A Delsarte–Yudin test of an extended cyclic code of length 64 and dimension 10 over GF(2) as a ground state of 1/r² on S⁶³

N = 1024 classical particles lie on the unit sphere in ℝ⁶⁴, and r is the chord between two. The energy E sums 1/r² over all 523776 pairs, and E₀ is its minimum. The candidate is the sequences of length 63 over GF(2) that obey the linear recurrence with characteristic polynomial z¹⁰ + z⁹ + z⁶ + z⁵ + z³ + 1, each followed by its sum, with each symbol replaced by ±1 and the whole vector normalized.

Bounds are rounded outwards (lower ones down, upper ones up). Unlike other decimals, differences from a bound (also as percentages) use its printed value, and shares of the slack are rounded so that they add up.

Words that differ in w places have the inner product 1 − (1/32)w. The code is linear, and listing it gives each word's partners as 448 at w = 28, 126 at w = 32, 448 at w = 36, 1 at w = 64.

With t = x·y = 1 − r²/2, a pair has f(t) = 1/(2 − 2t). The zonal polynomials of S⁶³ are P₁ = t, P₂ = (64t² − 1)/63, P₃ = (22t³ − t)/21, P₄ = (1496t⁴ − 132t² + 1)/1365, … Decimals are calculated from unrounded values, and then rounded.
t | partners n | f | P₂ | P₃ | P₄
−1 | 1 | 1/4 | 1 | −1 | 1
−1/8 | 448 | 4/9 | 0 | 1/256 | −17/33280
0 | 126 | 1/2 | −1/63 | 0 | 1/1365
1/8 | 448 | 4/7 | 0 | −1/256 | −17/33280
So E/N = ½ Σ n f = 18661/72. The candidate's structure factors S_k = 1 + Σ n P_k are S₁ = 0, S₂ = 0, S₃ = 0, S₄ = 85/52, so it's a 3-design. Any configuration's S_k are sums of squares, and for h = Σ c_k P_k,
2E/N = 1024c₀ − h(1) + Σ n (f − h) + Σ_(k≥1) c_k S_k.
A bound needs h ≤ f and c₁, c₂, … ≥ 0.

Interpolating f at its own −1, −1/8, −1/8, 0, 0, 1/8, 1/8 gives Newton coefficients 1/4, 2/9, 16/81, 16/81, 16/81, 128/567, 1024/3969, and h = 417997/822528 + (1373/2618) P₁ + 0.5386441 P₂ + (2656/4851) P₃ + (4940/9639) P₄ + (3328/7497) P₅ + (13936/67473) P₆. It proves E₀/N ≥ 258.550, and misses the candidate by (c₄S₄ + c₆S₆)/2 ≈ 0.63.

In an ideal 3-design, the 1023 partners would have Σt = −1, Σt² = 15, Σt³ = −1. Gauss quadrature puts them at the roots of 137t² + 9t − 2, that is at −0.1581, 0.0924, with weights 381.31, 641.69. Let h touch f nearby. The divided differences of f at −1/6, −1/6, 1/10, 1/10 are
order 0: 3/7, 3/7, 5/9, 5/9
order 1: 18/49, 10/21, 50/81
order 2: 20/49, 100/189
order 3: 200/441
Newton's products expand as
t + 1/6 = 1/6 + P₁
(t + 1/6)² = 25/576 + (1/3) P₁ + (63/64) P₂
(t + 1/6)²(t − 1/10) = 1/1152 + (79/1980) P₁ + (147/640) P₂ + (21/22) P₃
So h = 16127/31752 + (22768/43659) P₁ + (85/168) P₂ + (100/231) P₃. The slack f − h = (200/441)(t + 1/6)²(t − 1/10)²/(1 − t) is nonnegative on [−1, 1). Hence E₀/N ≥ (1024c₀ − h(1))/2 = (1024 × 16127/31752 − 124/63)/2, and
259.063 ≤ E₀/N ≤ 259.181.

These bounds differ by 0.118, which is 15% of the 0.762 saved over random positions. Of the slack, 81.2% comes from t = −1, 6.8% from t = −1/8, 6.8% from t = 0 and 5.2% from t = 1/8.

Lower degrees give 255.5 (degree 1, contacts at −0.001) and 257.3 (degree 2, contacts at −1, 0.014).